Josephson-coupled rotors on a triangle with three tails

Each site has an angle θᵢ of period 2π, with Lᵢ = −i∂/∂θᵢ and θᵢⱼ = θᵢ − θⱼ. Enclose the lowest eigenvalue E₀ of
  (a) H = L₁² + L₂² + L₃² + 3L₄² + L₅² + 3L₆² − 30 cos θ₁₂ − 40 cos θ₁₃ − 30 cos θ₁₄ − 8 cos θ₂₃ − 40 cos θ₂₅ − 8 cos θ₃₆
  (b) H = L₁² + L₂² + L₃² + L₄² + L₅² + L₆² − 20 cos θ₁₂ − 20 cos θ₁₃ − 16 cos θ₁₄ − 20 cos θ₂₃ − 16 cos θ₂₅ − 16 cos θ₃₆
  (c) H = 2L₁² + 2L₂² + 2L₃² + 2L₄² + L₅² + L₆² − 30 cos θ₁₂ − 30 cos θ₁₃ − 30 cos θ₁₄ − 40 cos θ₂₃ − 40 cos θ₂₅ − 40 cos θ₃₆
  (d) H = L₁² + L₂² + L₃² + L₄² + L₅² + L₆² − 30 cos θ₁₂ − 30 cos θ₁₃ − 30 cos θ₁₄ − 30 cos θ₂₃ − 30 cos θ₂₅ − 30 cos θ₃₆

Bounds are rounded outwards (lower ones down, upper ones up). Percentages come from the rounded numbers as printed.

(a) For positive ψ, the least value of Hψ/ψ is a lower bound (Barta). Take ln ψ = (3/2) cos θ₁₂ + 2 cos θ₁₃ + (3/2) cos θ₁₄ + (1/2) cos θ₂₃ + (5/2) cos θ₂₅ + (1/2) cos θ₃₆. With aᵢⱼ for its coefficients and sᵢ = Σⱼ aᵢⱼ, Lᵢ²ψ/ψ = Σⱼ aᵢⱼ cos θᵢⱼ − (Σⱼ aᵢⱼ sin θᵢⱼ)², and by Cauchy–Schwarz the square is at most sᵢΣⱼ aᵢⱼ sin²θᵢⱼ. The sites have s = 5, 9/2, 3, 3/2, 5/2, 1/2. For H = Σ CᵢLᵢ² − Σ Jᵢⱼ cos θᵢⱼ, a bond with cosine c then contributes at least −aᵢⱼ(Cᵢsᵢ + Cⱼsⱼ)(1 − c²) − [Jᵢⱼ − aᵢⱼ(Cᵢ + Cⱼ)]c:
  1–2: −(57/4)(1 − c²) − 27c ≥ −2055/76, at c = 18/19
  1–3: −16(1 − c²) − 36c ≥ −36, at c = 1
  1–4: −(57/4)(1 − c²) − 24c ≥ −1851/76, at c = 16/19
  2–3: −(15/4)(1 − c²) − 7c ≥ −421/60, at c = 14/15
  2–5: −(35/2)(1 − c²) − 35c ≥ −35, at c = 1
  3–6: −(9/4)(1 − c²) − 6c ≥ −6, at c = 1
Adding the minima, E₀ ≥ −135.4115.

For an upper bound, take cos¹²(θ₁₂/2) cos¹²(θ₁₃/2) cos⁶(θ₁₄/2) cos¹²(θ₂₅/2) cos⁴(θ₃₆/2). These bonds form a tree, so their angles are independent. A power n has ⟨cos θ⟩ = n/(n + 1), and adds n²/(8n − 4) to ⟨L²⟩ at each end. A bond outside the tree has the product of these means along its path, as the sines average to 0. So ⟨H⟩ = 2·(36/23) + 2·(36/23) + 4·(9/11) + 2·(36/23) + 4·(4/7) − 30·(12/13) − 40·(12/13) − 30·(6/7) − 8·(12/13)·(12/13) − 40·(12/13) − 8·(4/5) ≤ −125.5195.

Hence −135.4115 ≤ E₀ ≤ −125.5195, a gap of 32% of the trial energy's height above the classical minimum (156 − 125.5195 = 30.4805).

(b) Take ln ψ = cos θ₁₂ + cos θ₁₃ + (3/2) cos θ₁₄ + cos θ₂₃ + (3/2) cos θ₂₅ + (3/2) cos θ₃₆. The sites have s = 7/2, 7/2, 7/2, 3/2, 3/2, 3/2. The bonds give
  1–2, 1–3, 2–3: −7(1 − c²) − 18c ≥ −18, at c = 1
  1–4, 2–5, 3–6: −(15/2)(1 − c²) − 13c ≥ −197/15, at c = 13/15
Adding the minima, E₀ ≥ −467/5 = −93.4.

For an upper bound, take cos¹²(θ₁₂/2) cos¹²(θ₁₃/2) cos⁸(θ₁₄/2) cos⁸(θ₂₅/2) cos⁸(θ₃₆/2). So ⟨H⟩ = 2·(36/23) + 2·(36/23) + 2·(16/15) + 2·(16/15) + 2·(16/15) − 20·(12/13) − 20·(12/13) − 16·(8/9) − 20·(12/13)·(12/13) − 16·(8/9) − 16·(8/9) ≤ −83.9702.

Hence −93.4 ≤ E₀ ≤ −83.9702, a gap of 39% of the trial energy's height above the classical minimum (108 − 83.9702 = 24.0298).

(c) Take ln ψ = cos θ₁₂ + cos θ₁₃ + (3/2) cos θ₁₄ + cos θ₂₃ + 2 cos θ₂₅ + 2 cos θ₃₆. The sites have s = 7/2, 4, 4, 3/2, 2, 2. The bonds give
  1–2, 1–3: −15(1 − c²) − 26c ≥ −394/15, at c = 13/15
  1–4: −15(1 − c²) − 24c ≥ −123/5, at c = 4/5
  2–3: −16(1 − c²) − 36c ≥ −36, at c = 1
  2–5, 3–6: −20(1 − c²) − 34c ≥ −689/20, at c = 17/20
Adding the minima, E₀ ≥ −5461/30 ≥ −182.0334.

For an upper bound, take cos¹⁰(θ₁₂/2) cos⁶(θ₁₄/2) cos¹⁰(θ₂₃/2) cos¹⁰(θ₂₅/2) cos¹⁰(θ₃₆/2). So ⟨H⟩ = 4·(25/19) + 4·(9/11) + 4·(25/19) + 3·(25/19) + 3·(25/19) − 30·(10/11) − 30·(10/11)·(10/11) − 30·(6/7) − 40·(10/11) − 40·(10/11) − 40·(10/11) ≤ −165.1775.

Hence −182.0334 ≤ E₀ ≤ −165.1775, a gap of 38% of the trial energy's height above the classical minimum (210 − 165.1775 = 44.8225).

(d) Take ln ψ = (3/2) cos θ₁₂ + (3/2) cos θ₁₃ + 2 cos θ₁₄ + (3/2) cos θ₂₃ + 2 cos θ₂₅ + 2 cos θ₃₆. The sites have s = 5, 5, 5, 2, 2, 2. The bonds give
  1–2, 1–3, 2–3: −15(1 − c²) − 27c ≥ −543/20, at c = 9/10
  1–4, 2–5, 3–6: −14(1 − c²) − 26c ≥ −365/14, at c = 13/14
Adding the minima, E₀ ≥ −159.6643.

For an upper bound, take cos¹⁴(θ₁₂/2) cos¹⁴(θ₁₃/2) cos¹⁰(θ₁₄/2) cos¹⁰(θ₂₅/2) cos¹⁰(θ₃₆/2). So ⟨H⟩ = 2·(49/27) + 2·(49/27) + 2·(25/19) + 2·(25/19) + 2·(25/19) − 30·(14/15) − 30·(14/15) − 30·(10/11) − 30·(14/15)·(14/15) − 30·(10/11) − 30·(10/11) ≤ −148.7975.

Hence −159.6643 ≤ E₀ ≤ −148.7975, a gap of 35% of the trial energy's height above the classical minimum (180 − 148.7975 = 31.2025).